Raising a lower bound with batches of operators: 7 electrons in 6 orbitals of AsO at 1.39 Å

AsO, with its nuclei 1.39 Å apart along z. We keep 7 electrons in 6 localized ROHF/def2-TZVP orbitals of the doublet, and freeze the other 34. Filled in the mean field: 1 = s(As), 2 = πx(As–O), 3 = σ(As–O). Half filled: 4 = πx*(As–O). Empty: 5 = πy*(As–O), 6 = σ*(As–O).

Let a_p and b_p remove an up and a down electron from orbital p, and E_pq = a_p†a_q + b_p†b_q. Then H = Σ h_pq E_pq + ½ Σ (pq|rs) (E_pq E_rs − δ_qr E_ps) is defined by these rounded integrals, with h_pq = h_qp and (pq|rs) = (qp|rs) = (rs|pq). Any others are set to zero. That can drop small repulsion integrals, apart from their mean field, which we add to h. With that and the rounding, this H is only a model of the active space. Energies are in millihartree.
h11 = −2676, h22 = −3343, h33 = −4444, h44 = −2316, h55 = −2549, h66 = −2386, h13 = −152, h16 = −232, h24 = 255, h36 = 362
(11|11) = 481, (11|22) = 287, (11|33) = 327, (11|44) = 380, (11|55) = 368, (11|66) = 350, (22|22) = 644, (22|33) = 671, (22|44) = 347, (22|55) = 391, (22|66) = 446, (33|33) = 893, (33|44) = 368, (33|55) = 439, (33|66) = 538, (44|44) = 367, (44|55) = 335, (44|66) = 338, (55|55) = 391, (55|66) = 369, (66|66) = 411
(12|12) = 11, (13|13) = 6, (14|14) = 76, (15|15) = 65, (16|16) = 43, (23|23) = 101, (24|24) = 69, (25|25) = 10, (26|26) = 26, (34|34) = 11, (35|35) = 20, (36|36) = 104, (45|45) = 18, (46|46) = 18, (56|56) = 26
(11|13) = −5, (11|16) = −28, (11|24) = 44, (11|36) = 31, (22|13) = 6, (22|16) = 60, (22|24) = −125, (22|36) = −124, (33|13) = 8, (33|16) = 78, (33|24) = −115, (33|36) = −172, (44|13) = 2, (44|16) = 8, (44|24) = 12, (44|36) = −5, (55|13) = 4, (55|16) = 23, (55|24) = −20, (55|36) = −31, (66|13) = 4, (66|16) = 30, (66|24) = −37, (66|36) = −61
(12|14) = 27, (12|23) = 9, (12|26) = 10, (12|34) = 2, (12|46) = 6, (13|16) = 13, (13|24) = 4, (13|36) = 10, (14|23) = 20, (14|26) = 13, (14|46) = 9, (15|35) = 2, (15|56) = 17, (16|24) = −13, (16|36) = −13, (23|26) = −14, (23|34) = −25, (23|46) = 28, (24|36) = 62, (25|45) = 2, (26|34) = 13, (26|46) = 3, (34|46) = −2, (35|56) = −6

E₀ is the lowest energy of this finite-basis H for 7 electrons with total spin 1/2. ⟨H⟩ is linear in the moments γ_pq = ⟨E_pq⟩ and Γ(pq|rs) = ⟨E_pq E_rs⟩ − δ_qr γ_ps, the spin-free one- and two-electron reduced density matrices (RDMs). As H is real, we can take the state to be real, with γ_pq = γ_qp and Γ(pq|rs) = Γ(rs|pq) = Γ(qp|sr). Minimizing ⟨H⟩ over all values of the moments that meet a chosen set of necessary conditions is a semidefinite program, and gives a lower bound (the variational 2-RDM method, or bootstrap).

Our operators are the excitations E_pq, the triplet excitations M_pq = √6 b_p†a_q, the singlet pairs S_pq = b_q a_p + b_p a_q, the triplet pairs T_pq = √6 a_q a_p, the hole pairs S† and T†, and c_p = √2 a_p and c†. The square roots only clear fractions. Averaging a state over all directions of its spin leaves γ and Γ unchanged, so we always do so, for trial states too. Then γ and Γ determine the averages of our operators' products, through ⟨a_p†a_q⟩ = γ_pq/2, ⟨a_p†b_r†b_s a_q⟩ = [2Γ(pq|rs) + Γ(ps|rq)]/6 and ⟨a_p†a_r†a_s a_q⟩ = [Γ(pq|rs) − Γ(ps|rq)]/6, and the same with a and b exchanged.

The N-representability conditions that we impose are:
- Sum rules, two for the number of electrons and one for the total spin: Σ γ_pp = 7, Σ_r Γ(pq|rr) = 6γ_pq and Σ Γ(pq|qp) = −12.
- The square O†O has ⟨O†O⟩ ≥ 0 for every real combination O of the operators in a chosen basis, so that their moment matrix ⟨A†B⟩ is positive semidefinite. It has a block for each type of operator, and the constant 1 counts as type E. Complete blocks give the P (S, T), Q (S†, T†) and G (E, M) conditions.

For a cubic operator O, the three-body terms cancel in the anticommutator {O†, O} = O†O + OO†, which we take as its square. So ⟨{O†, O}⟩ ≥ 0 is one more condition on the same moments (Erdahl). Cubic operators in the basis get blocks of their own, with entries ⟨{A†, B}⟩. The blocks Ec and Ma hold the products E_pq c_r (spin 1/2) and M_pq a_r (spin 3/2), and if complete they give the T2 condition. Sc and Ta hold S_pq c_r (spin 1/2) and T_pq a_r (spin 3/2), and give T1. Not all are independent, as S_pq c_r + S_qr c_p + S_rp c_q = 0.

This H is small enough to diagonalize, so we do that first. To make a trial state, we take the main kets of the exact lowest state, and optimize and round their amplitudes. This trial state, which we don't normalize, gives an upper bound. In its kets, pq creates the singlet pair a_p†b_q† + a_q†b_p†, pp creates a_p†b_p†, and a lone p creates a_p†.
ψ = 500|11 22 33 4⟩ − 35|22 33 55 4⟩ − 18|11 22 66 4⟩ − 16|11 33 44 2⟩ + 14|11 36 44 2⟩ − 12|22 33 66 4⟩ − 9|16 33 44 2⟩ − 8|11 33 66 4⟩ − 5|11 33 55 4⟩ − 5|13 22 66 4⟩ − 5|14 22 33 6⟩ + 5|26 33 44 1⟩ − 4|11 22 55 4⟩ + 4|33 44 55 2⟩ − 3|11 23 44 6⟩ − 3|13 22 55 4⟩ − 2|11 44 66 2⟩ − |22 36 55 4⟩ + |22 55 66 4⟩ − |36 44 55 2⟩
Its energy is U ≈ −14301.165, and its correlation energy, counted from its first ket, is 15.2. The orbitals hold 1.99, 2.00, 2.00, 1.00, 0.01 and 0.01 electrons, each rounded separately. By the gap we mean U minus the lower bound, and by a gain or loss a rise or fall of the lower bound. We also use E₀ to judge our progress and decide when to stop.

We start with every linear and quadratic operator in the basis. The bound is then −14306.38.

For a large molecule, one solve for each operator is too slow, so here we add batches of up to 5. A candidate is an operator or small group that would give its block a negative eigenvalue at the minimizer, and its square is that of the lowest eigenvector. In each round we shortlist up to 80 candidates, by cheap estimates that use ψ. Choices are made before rounding, and ties or very near ties are broken arbitrarily. Gains, losses and computed bounds follow from the rounded gaps, so a very small gain or loss shows as zero. Moments, matrix entries, weights and other diagnostics are each rounded from unrounded values, so they can disagree in the last digits, or show as zero when small. Numbers are computed in floating point unless they are called proved. Proved bounds are rounded outwards, and the windows between them come from the printed numbers, as do percentages. By the minimizer we mean the optimal moments, taken near their analytic centre if they aren't unique.

If a square averages to −v at the minimizer, forcing it up to zero should raise the bound by about kv²/2, where k is its stiffness. A new operator often gains more than that, since it allows other squares too. One extra solve gives the stiffness of every square: 1/k = gᵀ(∇²Φ)⁻¹g, where g is the gradient of that average with respect to the independent moments, and Φ = −μ Σ log det is the interior-point solver's barrier, summed over the blocks and scalar inequalities, at the central path's point with μ = gap/200.

Candidates can overlap, if they push the minimizer the same way. With C_ij = g_iᵀ(∇²Φ)⁻¹g_j, the overlap of two is C_ij/√(C_ii C_jj), and a batch's joint estimate is the maximum of w·v − wᵀCw/2 over weights w ≥ 0. We fill batches in several ways: by violation per operator, by estimate per operator, by whatever adds most to the joint estimate per operator, and by estimate within each of the two most promising blocks, if that gives a full batch that is new. To offset the factors √6, we divide the violations in blocks Ma and Ta by 1.5 before comparing them. We then solve again for each batch and keep the best. The gains of single candidates and pairs are shown only for comparison, and the pairs are mostly those with the lowest and highest overlaps.

Round 1. The gap is 5.21.
The candidates in any of the batches:
add | lowest eigenvector of the enlarged matrix | eigenvalue −v | eigenvector's square in ψ | k | kv²/2 | gain
M21a2, M21a4, M24a6 | 0.8 M21a2 + 0.7 M21a4 + 0.05 M24a6 | −0.013 | 0.019 | 2100 | 0.18 | 0.18
M41a6, M43a6 | 0.9 M43a6 − 0.4 M41a6 | −0.0088 | 0.0052 | 2400 | 0.09 | 0.12
M43a6 | M43a6 | −0.0052 | 0.0035 | 2600 | 0.04 | 0.05
S44c2 | S44c2 | −0.015 | 0.017 | 190 | 0.02 | 0.04
S45c1 | S45c1 | −0.020 | 0.0019 | 460 | 0.09 | 0.07
S45c2 | S45c2 | −0.015 | 0.011 | 450 | 0.05 | 0.04
S55c1, S66c1 | 0.9 S55c1 − 0.4 S66c1 | −0.021 | 0.0062 | 210 | 0.05 | 0.05
T13a6 | T13a6 | −0.0058 | 0.0022 | 5900 | 0.10 | 0.13
T24a6 | T24a6 | −0.012 | 0.011 | 1800 | 0.13 | 0.16
Some pairs of them:
one | other | overlap | gain from both
S44c2 | S45c1 | −0.30 | 0.16
S44c2 | S55c1, S66c1 | 0.48 | 0.06
S45c1 | S45c2 | 0.95 | 0.07
S45c2 | T13a6 | 0.07 | 0.17
The batches:
filled by | candidates | sum of estimates | joint estimate | gain
most violated | S45c1; S44c2; S45c2; S55c1, S66c1 | 0.21 | 0.19 | 0.19
highest estimates | T24a6; T13a6; S45c1; S45c2; M43a6 | 0.41 | 0.39 | 0.51
best joint estimate | T24a6; T13a6; S45c1; S44c2; S45c2 | 0.39 | 0.44 | 0.59
block Ma only | M21a2, M21a4, M24a6; M41a6, M43a6 | 0.27 | 0.25 | 0.26
We keep S44c2, S45c1, S45c2, T13a6 and T24a6.

The dual solution is a certificate: it writes ⟨H⟩ as the bound plus nonnegative terms, such as weighted squares. A term's slack is its value in ψ, so the slacks add up to the gap and show where the bound, or ψ, falls short. In a tight certificate, an operator's square can therefore have a large weight only if the operator nearly annihilates ψ. A certificate's split into squares isn't unique, so squares that we quote in different places can come from different splits.

Round 2. The gap is 4.62.
Terms with most slack, taking at most one from each block: the square of E36 + 0.66 E24 − 0.58 E33 + 2.1 + … with weight 171 has 0.8; the square of S14† + 0.76 S23† + 0.53 S26† + 0.44 S12† + … with weight 60 has 0.5; the square of M11 + M33 + 0.92 M66 + 0.74 M22 + … with weight 26 has 0.32.
The candidates in any of the batches:
add | eigenvector | −v | in ψ | k | kv²/2 | gain
M11a6, M13a6, M31a6, M51a5 | 0.9 M11a6 − 0.4 M13a6 − 0.3 M31a6 − 0.2 M51a5 | −0.010 | 0.0020 | 5400 | 0.27 | 0.42
M33a6 | M33a6 | −0.00011 | 0.0010 | 22000 | <0.01 | 0.00
S11c2, S55c2 | 0.7 S55c2 + 0.7 S44c2 + 0.06 S11c2 | −0.013 | 0.019 | 200 | 0.02 | 0.03
S16c2 | 0.9 S44c2 − 0.4 S16c2 | −0.0024 | 0.016 | 640 | <0.01 | 0.01
S16c4 | 0.9 S44c2 + 0.5 S16c4 | −0.0051 | 0.017 | 990 | 0.01 | 0.02
S22c4 | S44c2 + 0.04 S22c4 | −0.0064 | 0.013 | 770 | 0.02 | 0.03
Some pairs of them:
one | other | overlap | gain from both
M11a6, M13a6, M31a6, M51a5 | S11c2, S55c2 | −0.04 | 0.46
S16c2 | S22c4 | 0.65 | 0.03
S16c4 | S22c4 | 0.79 | 0.05
The batches:
filled by | candidates | sum of estimates | joint estimate | gain
most violated | S22c4; S11c2, S55c2; S16c4; S16c2 | 0.05 | 0.03 | 0.11
highest estimates | M11a6, M13a6, M31a6, M51a5; S22c4 | 0.29 | 0.31 | 0.45
best joint estimate | M11a6, M13a6, M31a6, M51a5; S22c4 | 0.29 | 0.31 | 0.45
block Ma only | M11a6, M13a6, M31a6, M51a5; M33a6 | 0.27 | 0.29 | 0.45
We keep M11a6, M13a6, M31a6, M51a5 and S22c4. Since M31a6 puts an electron into the nearly full σ(As–O), and its adjoint puts an electron into the nearly full s(As), both nearly annihilate ψ, and its square averages to only 0.038 there. The new certificate has M31a6 in the square of M11a6 − 0.45 M13a6 − 0.25 M31a6 − 0.12 M51a5, with weight 45, and its cross terms with M31a6 supply −68 of the coefficient −304 of γ13 in ⟨H⟩.

Round 3. The gap is 4.17.
Slack in each block or other part of the certificate, leaving out any that rounds to zero: E 1.67, M 0.78, S 0.11, S† 1.00, T† 0.11, Ma 0.09, Sc 0.07, Ta 0.34.
The candidates in any of the batches:
add | eigenvector | −v | in ψ | k | kv²/2 | gain
M21a2, M21a4, M24a6, M41a2 | 0.8 M21a2 + 0.6 M21a4 + 0.2 M11a6 − 0.06 M31a6 + … | −0.011 | 0.015 | 2900 | 0.18 | 0.32
M41a4 | 0.9 M11a6 − 0.3 M13a6 − 0.2 M31a6 − 0.03 M41a4 + … | −0.0030 | 0.0031 | 14000 | 0.06 | 0.10
S11c2, S55c2 | 0.7 S55c2 + 0.7 S44c2 + 0.06 S11c2 + … | −0.018 | 0.017 | 240 | 0.04 | 0.04
S44c1, S55c1, S66c1 | 0.8 S55c1 + 0.4 S44c1 − 0.4 S66c1 | −0.013 | 0.010 | 270 | 0.02 | 0.03
Some pairs of them:
one | other | overlap | gain from both
M21a2, M21a4, M24a6, M41a2 | S11c2, S55c2 | 0.20 | 0.34
M41a4 | S11c2, S55c2 | −0.01 | 0.14
S11c2, S55c2 | S44c1, S55c1, S66c1 | 0.77 | 0.05
The batches:
filled by | candidates | sum of estimates | joint estimate | gain
most violated | S11c2, S55c2; S44c1, S55c1, S66c1 | 0.06 | 0.04 | 0.05
highest estimates | M41a4; M21a2, M21a4, M24a6, M41a2 | 0.24 | 0.22 | 0.44
best joint estimate | M41a4; M21a2, M21a4, M24a6, M41a2 | 0.24 | 0.22 | 0.44
We keep M21a2, M21a4, M24a6, M41a2 and M41a4. The new certificate has M41a4 in the square of M11a6 − 0.53 M21a2 − 0.41 M13a6 − 0.03 M41a4 + …, with weight 39, and its cross terms with M41a4 supply 4.4 of the coefficient 18 of Γ(14|46) in ⟨H⟩.

Round 4. The gap is 3.73.
The candidates in any of the batches:
add | eigenvector | −v | in ψ | k | kv²/2 | gain
M11a3 | 0.7 M21a2 + 0.5 M21a4 + 0.4 M11a3 − 0.3 M13a6 + … | −0.0017 | 0.0094 | 21000 | 0.03 | 0.05
M12a4 | 0.7 M21a2 + 0.6 M21a4 + 0.4 M12a4 + 0.2 M11a6 + … | −0.0022 | 0.013 | 5400 | 0.01 | 0.03
M31a3 | 0.8 M21a2 + 0.4 M21a4 + 0.3 M31a3 − 0.3 M11a6 + … | −0.0010 | 0.0087 | 21000 | 0.01 | 0.03
M32a4 | M32a4 − 0.2 M21a4 − 0.1 M21a2 + 0.03 M31a6 + … | −0.0043 | 0.0082 | 2700 | 0.02 | 0.05
M33a6 | 0.7 M33a6 + 0.5 M13a6 − 0.4 M11a6 + 0.2 M31a6 + … | −0.00072 | 0.0018 | 15000 | <0.01 | 0.00
M63a6 | 0.8 M21a2 + 0.4 M21a4 − 0.4 M63a6 − 0.2 M11a6 + … | −0.0010 | 0.010 | 31000 | 0.02 | 0.03
S11c2, S14c6, S55c2 | 0.7 S55c2 + 0.6 S44c2 + 0.4 S14c6 + 0.06 S11c2 + … | −0.013 | 0.016 | 340 | 0.03 | 0.05
S11c2, S55c2 | 0.8 S44c2 + 0.7 S55c2 + 0.05 S11c2 + 0.03 S22c4 | −0.011 | 0.017 | 280 | 0.02 | 0.01
S14c5 | 0.8 S14c5 − 0.6 S45c1 | −0.0033 | 0.0035 | 440 | <0.01 | 0.00
S15c4 | 0.9 S45c1 + 0.5 S15c4 | −0.0013 | 0.0014 | 2500 | <0.01 | 0.00
S16c2 | 0.9 S44c2 − 0.4 S16c2 + 0.03 S22c4 | −0.0025 | 0.013 | 360 | <0.01 | 0.00
T12a6, T23a6 | 0.9 T23a6 + 0.4 T12a6 | −0.0020 | 0.0028 | 7200 | 0.01 | 0.02
Some pairs of them:
one | other | overlap | gain from both
M11a3 | M63a6 | 0.19 | 0.10
M31a3 | M63a6 | 0.74 | 0.04
M33a6 | T12a6, T23a6 | −0.30 | 0.05
S14c5 | S15c4 | 0.99 | 0.00
The batches:
filled by | candidates | sum of estimates | joint estimate | gain
most violated | S11c2, S55c2; S14c5; M32a4; S16c2 | 0.04 | 0.04 | 0.09
highest estimates | M11a3; M32a4; M63a6; M12a4; M31a3 | 0.09 | 0.07 | 0.36
best joint estimate | M11a3; M32a4; T12a6, T23a6; M33a6 | 0.06 | 0.11 | 0.20
block Sc only | S11c2, S14c6, S55c2; S14c5; S15c4 | 0.03 | 0.04 | 0.06
We keep M11a3, M12a4, M31a3, M32a4 and M63a6. Since M12a4 puts an electron into the nearly full s(As), and its adjoint puts an electron into the nearly full πx(As–O), both nearly annihilate ψ, and its square averages to only 0.020 there. The new certificate has M12a4 in the square of M21a2 + 0.69 M21a4 + 0.49 M11a3 + 0.19 M12a4 + …, with weight 21, and its cross terms with M12a4 supply 23 of the coefficient 54 of Γ(12|14) in ⟨H⟩.

Round 5. The gap is 3.37.
Terms with most slack: the square of E36 − 0.44 E33 − 0.43 E22 + 1.69 + … with weight 296 has 0.45; the square of M21a2 + 0.77 M21a4 + 0.65 M11a3 − 0.49 M32a4 + … with weight 20 has 0.44.
The candidates in any of the batches:
add | eigenvector | −v | in ψ | k | kv²/2 | gain
E11c1, E12c2, E15c5, E22c1 | 0.8 E11c1 − 0.4 E12c2 − 0.4 E22c1 + 0.06 E15c5 | −0.0034 | 0.0032 | 11000 | 0.06 | 0.08
M22a3 | 0.6 M21a2 − 0.5 M63a6 + 0.4 M21a4 + 0.3 M22a3 + … | −0.0016 | 0.0067 | 13000 | 0.02 | 0.05
M22a6 | 0.7 M32a4 − 0.5 M11a6 − 0.4 M22a6 + 0.2 M21a2 + … | −0.0024 | 0.0063 | 5700 | 0.02 | 0.05
M33a6 | 0.6 M33a6 − 0.6 M11a6 + 0.4 M13a6 + 0.2 M31a6 + … | −0.0015 | 0.0019 | 33000 | 0.04 | 0.07
M42a3 | 0.8 M11a6 − 0.5 M13a6 + 0.2 M11a3 − 0.01 M42a3 + … | −0.00029 | 0.0022 | 160000 | 0.01 | 0.01
M42a6 | 0.6 M11a6 − 0.5 M21a2 + 0.4 M63a6 − 0.3 M42a6 + … | −0.0019 | 0.0049 | 9800 | 0.02 | 0.05
S11c2, S55c2 | 0.7 S55c2 + 0.7 S44c2 + 0.06 S11c2 + … | −0.014 | 0.017 | 310 | 0.03 | 0.03
S14c5 | 0.8 S14c5 − 0.6 S45c1 | −0.0037 | 0.0035 | 340 | <0.01 | 0.00
S15c4 | 0.9 S45c1 + 0.5 S15c4 | −0.0014 | 0.0014 | 2100 | <0.01 | 0.00
Some pairs of them:
one | other | overlap | gain from both
M22a3 | M22a6 | 0.51 | 0.08
M33a6 | M42a3 | 0.05 | 0.17
S11c2, S55c2 | S14c5 | −0.09 | 0.03
S14c5 | S15c4 | 1.00 | 0.00
The batches:
filled by | candidates | sum of estimates | joint estimate | gain
most violated | S11c2, S55c2; S14c5; M22a6; S15c4 | 0.05 | 0.05 | 0.09
highest estimates | M33a6; M22a3; M42a6; M22a6; M42a3 | 0.11 | 0.06 | 0.32
best joint estimate | M33a6; E11c1, E12c2, E15c5, E22c1 | 0.10 | 0.11 | 0.16
We keep M22a3, M22a6, M33a6, M42a3 and M42a6.

With 25 operators added, the bound is −14304.22 and the gap is 3.05. We stop here, because none of the batches that we try next would close even a twentieth of the gap.

Gains from completing one block: Ec → 2.46; Ma → 0.42; Sc → 1.02; Ta → 0.01.
Completing every cubic block would leave a gap of 0.560.

The sum-of-squares certificate for the conditions that we chose, rounded to rational numbers and verified in exact arithmetic, proves E₀ ≥ −14304.22. These are some of its main squares:
weight | operator | slack
507 | E36 − 0.28 E16 − 0.24 E22 + 0.77 + … | 0.26
237 | S33† + 0.23 S13† + 0.11 S11† + 0.11 S22† + … | 0.07
179 | S11† + 0.1 S44† + 0.09 S24† + 0.08 S55† + … | 0.19
52 | M11a6 − 0.63 M13a6 − 0.46 M33a6 − 0.33 M31a6 + … | 0.22
41 | M31a3 + 0.73 M63a6 + 0.64 M11a3 − 0.57 M33a6 + … | 0.17
16 | M21a2 + 0.64 M21a4 − 0.62 M33a6 − 0.45 M63a6 + … | 0.25
To see why S11† and S55† go together, note that S11†|22 33 55 4⟩ = S55†|11 22 33 4⟩. These kets have amplitudes −35 and 500 in ψ, so they cancel in S11† + 0.07 S55†. Its square averages to 0.0025 in ψ, against 0.022 for S11† alone.

With the trial state, we have proved −14304.22 ≤ E₀ ≤ −14301.16, a window of 3.06, or 20% of ψ's correlation energy. Our earlier diagonalization gave E₀ ≈ −14301.26, so the lower bound is off by 2.96 and the upper by 0.10.